Local energies for the transverse-field Ising model on a square pyramid

The bonds ⟨ij⟩ are 1–2, 1–4, 1–5, 2–3, 2–5, 3–4, 3–5, 4–5. With Pauli matrices, H = Σ J ZᵢZⱼ − Σ h Xᵢ. Enclose the lowest eigenvalue E₀ for
  (a) J = −2 on 1–2, 1–4, 2–3, 3–4 and −3 elsewhere; h = 1
  (b) J = 1; h = 2 on site 5 and 3 elsewhere
  (c) J = 1; h = 2

Bounds are rounded outwards (lower ones down, upper ones up). Percentages come from the rounded numbers as printed.

(a) No off-diagonal element is positive, so by Perron–Frobenius some ground state is nonnegative and has every symmetry. Up to the site permutations (1 2 3 4) and (1 3), and flipping all spins, the amplitudes (with their weights) are ψ₁ on ↑↑↑↑↑ (2), ψ₂ on ↓↑↑↑↑ (8), ψ₃ on ↑↑↑↑↓ (2), ψ₄ on ↓↓↑↑↑ (8), ψ₅ on ↓↑↓↑↑ (4), ψ₆ on ↓↑↑↑↓ (8). The weight w counts the configurations that share an amplitude. H is symmetric for the squared norm Σ wψ², and ⟨H⟩ = Σ wψ(Hψ)/Σ wψ². On the amplitudes, H acts as
  (Hψ)₁ = −20ψ₁ − 4ψ₂ − ψ₃
  (Hψ)₂ = −ψ₁ − 6ψ₂ − 2ψ₄ − ψ₅ − ψ₆
  (Hψ)₃ = −ψ₁ + 4ψ₃ − 4ψ₆
  (Hψ)₄ = −2ψ₂ − ψ₄ − 2ψ₆
  (Hψ)₅ = −2ψ₂ + 7ψ₅ − 2ψ₆
  (Hψ)₆ = −ψ₂ − ψ₃ − 2ψ₄ − ψ₅ + 6ψ₆
The row sums are −25, −11, −1, −5, 3, 1, so E₀ ≥ −25 (Gershgorin).

For any positive ψ, the lowest level is a weighted average of the entry-by-entry ratios Hψ/ψ, as the overlap of ψ with that nonnegative ground state shows. So the least ratio is a lower bound (Barta), while ⟨H⟩ is an upper bound. ψ = (6, 1, 1, 1, 1, 1) gives Hψ = (−125, −16, −6, −5, 3, 1), with ratios of about −20.83, −16, −6, −5, 3, 1. The least gives E₀ ≥ −125/6 ≥ −20.8334, and ⟨H⟩ = (−1500 − 128 − 12 − 40 + 12 + 8)/(72 + 8 + 2 + 8 + 4 + 8) = −830/51 ≤ −16.2745.

ψ = (20, 2, 1, 1, 1, 1) gives Hψ = (−409, −36, −20, −7, 1, 0), with ratios −20.45, −18, −20, −7, 1, 0. The least gives E₀ ≥ −20.45, and ⟨H⟩ = (−16360 − 576 − 40 − 56 + 4)/(800 + 32 + 2 + 8 + 4 + 8) = −8514/427 ≤ −19.9391.

ψ = (82, 6, 4, 1, 1, 1) gives Hψ = (−1668, −122, −70, −15, −7, −7), with ratios of about −20.34, −20.33, −17.5, −15, −7, −7. The least gives E₀ ≥ −834/41 ≥ −20.3415, and ⟨H⟩ = (−273552 − 5856 − 560 − 120 − 28 − 56)/(13448 + 288 + 32 + 8 + 4 + 8) ≤ −20.3199.

Hence −20.3415 ≤ E₀ ≤ −20.3199, a gap of 6.8% of the trial energy's depth below the best unsymmetrized configuration (at −20). Numerically (uncertified) E₀ ≈ −20.3285, so the lower bound has 60% of the slack.

(b) Now
  (Hψ)₁ = 8ψ₁ − 12ψ₂ − 2ψ₃
  (Hψ)₂ = −3ψ₁ + 2ψ₂ − 6ψ₄ − 3ψ₅ − 2ψ₆
  (Hψ)₃ = −2ψ₁ − 12ψ₆
  (Hψ)₄ = −6ψ₂ − 2ψ₄ − 6ψ₆
  (Hψ)₅ = −6ψ₂ − 6ψ₅ − 6ψ₆
  (Hψ)₆ = −2ψ₂ − 3ψ₃ − 6ψ₄ − 3ψ₅ − 2ψ₆
The row sums are −6, −12, −14, −14, −18, −16, so E₀ ≥ −18.

ψ = (3, 4, 5, 4, 6, 5) gives Hψ = (−34, −53, −66, −62, −90, −75), with ratios of about −11.33, −13.25, −13.2, −15.5, −15, −15. The least gives E₀ ≥ −31/2 = −15.5, and ⟨H⟩ = (−204 − 1696 − 660 − 1984 − 2160 − 3000)/(18 + 128 + 50 + 128 + 144 + 200) = −2426/167 ≤ −14.5269.

ψ = (6, 8, 10, 9, 13, 11) gives Hψ = (−68, −117, −144, −132, −192, −161), with ratios of about −11.33, −14.625, −14.4, −14.67, −14.77, −14.64. The least gives E₀ ≥ −192/13 ≥ −14.7693, and ⟨H⟩ = (−816 − 7488 − 2880 − 9504 − 9984 − 14168)/(72 + 512 + 200 + 648 + 676 + 968) ≤ −14.5773.

ψ = (33, 51, 63, 58, 85, 71) gives Hψ = (−474, −742, −918, −848, −1242, −1036), with ratios of about −14.36, −14.55, −14.57, −14.62, −14.61, −14.59. The least gives E₀ ≥ −424/29 ≥ −14.6207, and ⟨H⟩ = (−31284 − 302736 − 115668 − 393472 − 422280 − 588448)/(2178 + 20808 + 7938 + 26912 + 28900 + 40328) ≤ −14.5901.

Hence −14.6207 ≤ E₀ ≤ −14.5901, a gap of 0.29% of the trial energy's depth below the best unsymmetrized configuration (at −4). Numerically E₀ ≈ −14.5903, so the lower bound has over 99% of the slack.

(c) Now
  (Hψ)₁ = 8ψ₁ − 8ψ₂ − 2ψ₃
  (Hψ)₂ = −2ψ₁ + 2ψ₂ − 4ψ₄ − 2ψ₅ − 2ψ₆
  (Hψ)₃ = −2ψ₁ − 8ψ₆
  (Hψ)₄ = −4ψ₂ − 2ψ₄ − 4ψ₆
  (Hψ)₅ = −4ψ₂ − 6ψ₅ − 4ψ₆
  (Hψ)₆ = −2ψ₂ − 2ψ₃ − 4ψ₄ − 2ψ₅ − 2ψ₆
The row sums are −2, −8, −10, −10, −14, −12, so E₀ ≥ −14.

ψ = (2, 3, 4, 3, 6, 4) gives Hψ = (−16, −30, −36, −34, −64, −46), with ratios of about −8, −10, −9, −11.33, −10.67, −11.5. The least gives E₀ ≥ −23/2 = −11.5, and ⟨H⟩ = (−64 − 720 − 288 − 816 − 1536 − 1472)/(8 + 72 + 32 + 72 + 144 + 128) = −204/19 ≤ −10.7368.

ψ = (5, 9, 11, 10, 18, 13) gives Hψ = (−54, −94, −114, −108, −196, −142), with ratios of about −10.8, −10.44, −10.36, −10.8, −10.89, −10.92. The least gives E₀ ≥ −142/13 ≥ −10.9231, and ⟨H⟩ = (−540 − 6768 − 2508 − 8640 − 14112 − 14768)/(50 + 648 + 242 + 800 + 1296 + 1352) ≤ −10.7876.

ψ = (24, 43, 52, 49, 89, 64) gives Hψ = (−256, −464, −560, −526, −962, −692), with ratios of about −10.67, −10.79, −10.77, −10.73, −10.81, −10.81. The least gives E₀ ≥ −173/16 = −10.8125, and ⟨H⟩ = (−12288 − 159616 − 58240 − 206192 − 342472 − 354304)/(1152 + 14792 + 5408 + 19208 + 31684 + 32768) ≤ −10.7903.

Hence −10.8125 ≤ E₀ ≤ −10.7903, a gap of 0.33% of the trial energy's depth below the best unsymmetrized configuration (at −4). Numerically E₀ ≈ −10.7904, so the lower bound has over 99% of the slack.